One electron on the bare nuclei of C₃HN (SMILES C#CC#N)

The 5 nuclei of C₃HN are fixed by this idealized Z-matrix, in bohr and degrees:
C1
C2 C1 2.25
C3 C2 2.9 C1 180
N4 C3 2.2 C2 180
H5 C1 2 C2 180
One nonrelativistic electron in ℝ³ has H = −½Δ − Σ Zᵢ/rᵢ in atomic units. We enclose the deepest levels of this ion, C₃HN²⁵⁺.

Bounds are rounded outwards (lower ones down, upper ones up). Percentages come from the printed numbers.

Near a nucleus Z, the other 4 attract by Φ + U₁ + U₂ + …, where the multipole Uₗ has the angular mean square (Mₗrˡ)²/(2l+1), so M₁ is the field. Its 1s level should be near e = −Z²/2 − Φ. Distances are shown rounded, but all sums use them unrounded.
C1: Φ = 6/2.25 + 6/5.15 + 7/7.35 + 1/2 ≈ 5.284, so e ≈ −23.284. The fields, 1.2 from C2, 0.25 from H5, 0.23 from C3 and 0.13 from N4, combine to M₁ = 1.29; M₂ = 0.713 and M₃ = 0.183.
C2: Φ = 6/2.25 + 6/2.9 + 7/5.1 + 1/4.25 ≈ 6.343, so e ≈ −24.343. The fields, 1.2 from C1, 0.71 from C3, 0.27 from N4 and 0.055 from H5, combine to M₁ = 0.258; M₂ = 0.839 and M₃ = 0.142.
C3: Φ = 6/5.15 + 6/2.9 + 7/2.2 + 1/7.15 ≈ 6.556, so e ≈ −24.556. The fields, 1.4 from N4, 0.71 from C2, 0.23 from C1 and 0.020 from H5, combine to M₁ = 0.487; M₂ = 0.950 and M₃ = 0.205.
N4: Φ = 6/7.35 + 6/5.1 + 6/2.2 + 1/9.35 ≈ 4.827, so e ≈ −29.327. The fields, 1.2 from C3, 0.23 from C2, 0.11 from C1 and 0.011 from H5, combine to M₁ = 1.59; M₂ = 0.625 and M₃ = 0.267.

Cutting space into disjoint balls and their exterior, with Neumann conditions, lowers every level. For a nucleus alone in a ball of radius d, the slopes of hydrogen's regular s and p solutions at Zd give floors, in units of Z²: N (d = 0.8) has its first two levels above −0.503×49 and −0.181×49; C (d = 0.9) has its first two levels above −0.504×36 and −0.183×36; H (d = 0.6) has no level under −2.557. In C3's ball the others attract by at most Σ Z/(distance − 0.9) ≈ 6/4.25 + 6/2 + 7/1.3 + 1/6.25, which rounds up to 10.0. The exterior's potential is harmonic, so it is lowest on some ball's surface. For each ball, here are that attraction, the floors under its first two levels, and the floor under the potential on its surface.
ball | others | first | second | surface
C1 | 7.9 | −26.1 | −14.5 | −14.6
C2 | 9.5 | −27.7 | −16.1 | −16.2
C3 | 10.0 | −28.2 | −16.6 | −16.7
N4 | 6.8 | −31.5 | −15.7 | −15.6
H5 | 7.7 | −10.3 | – | −9.4
So at most 4 levels lie under ρ = −16.7, set by C3's surface, and the ground energy is at least −31.5, against −338 for the united atom.

With that count, Temple's lower bound lies about σ²/(−16.7 − e) under the energy of a trial function with variance σ². A plain 1s has σ² ≈ M₁²/Z² + 9M₂²/2Z⁴ + 45M₃²/Z⁶. The factor 1 + Σ Uₗ(1/(lZ²) + r/((l+1)Z)), over l ≤ L, cancels those multipoles and gains about 9M₁²/4Z⁴ + 15M₂²/2Z⁶ + 525M₃²/8Z⁸.
C1: σ² ≈ 1.29²/36 + 0.713²/288 + 0.183²/1037 ≈ 0.048, and with every remainder bounded it is at most 0.049, costing 0.049/6.58 = 0.0074. Polarizing gains 0.0029 + 8.2×10⁻⁵ + 1.3×10⁻⁶, and leaves σ² ≤ 0.0025, 0.00021, 0.00015 for L = 1, 2, 3.
C2: σ² ≈ 0.258²/36 + 0.839²/288 + 0.142²/1037 ≈ 0.0043, and with every remainder bounded it is at most 0.0045, costing 0.0045/7.64 = 0.00059. Polarizing gains 0.00012 + 0.00011 + 7.9×10⁻⁷, and leaves σ² ≤ 0.0026, 5.6×10⁻⁵, 2.7×10⁻⁵ for L = 1, 2, 3.
C3: σ² ≈ 0.487²/36 + 0.950²/288 + 0.205²/1037 ≈ 0.0098, and with every remainder bounded it is at most 0.0100, costing 0.0100/7.86 = 0.0013. Polarizing gains 0.00041 + 0.00015 + 1.6×10⁻⁶, and leaves σ² ≤ 0.0035, 0.00013, 5.4×10⁻⁵ for L = 1, 2, 3.
N4: σ² ≈ 1.59²/49 + 0.625²/534 + 0.267²/2614 ≈ 0.052, and with every remainder bounded it is at most 0.053, costing 0.053/12.6 = 0.0042. Polarizing gains 0.0024 + 2.5×10⁻⁵ + 8.1×10⁻⁷, and leaves σ² ≤ 0.0011, 0.00010, 5.8×10⁻⁵ for L = 1, 2, 3.

Lehmann's method treats the 4 functions together: if (H−λ)(H−ρ) is negative on the span of m of them, m levels lie between λ and ρ. Terms between sites are bounded by Cauchy–Schwarz. This and Ritz's upper bounds take 0.3 s of interval arithmetic. The table has each level's enclosure without polarization, its widths before rounding as L grows, and the best enclosure.
level | near | L=0 | widths at L=1, 2, 3 | best | width/Φ
1 | N4 | [−29.3313, −29.3270] | 8×10⁻⁵, 7×10⁻⁶, 4×10⁻⁶ | [−29.329445, −29.329440] | 0.0001%
2 | C3 | [−24.5570, −24.5556] | 0.0004, 2×10⁻⁵, 1×10⁻⁵ | [−24.55627, −24.55625] | 0.0003%
3 | C2 | [−24.34407, −24.34347] | 0.0003, 1×10⁻⁵, 8×10⁻⁶ | [−24.343715, −24.343706] | 0.0001%
4 | C1 | [−23.2915, −23.2840] | 0.0004, 4×10⁻⁵, 3×10⁻⁵ | [−23.28714, −23.28710] | 0.0008%

The C levels spread over at least 1.26, from C3 up to C1. To more digits C1's e is in [−23.2840962, −23.2840961], so level 4 lies between 0.00300 and 0.00305 below it. The balls' −31.5 was 7.4% too low.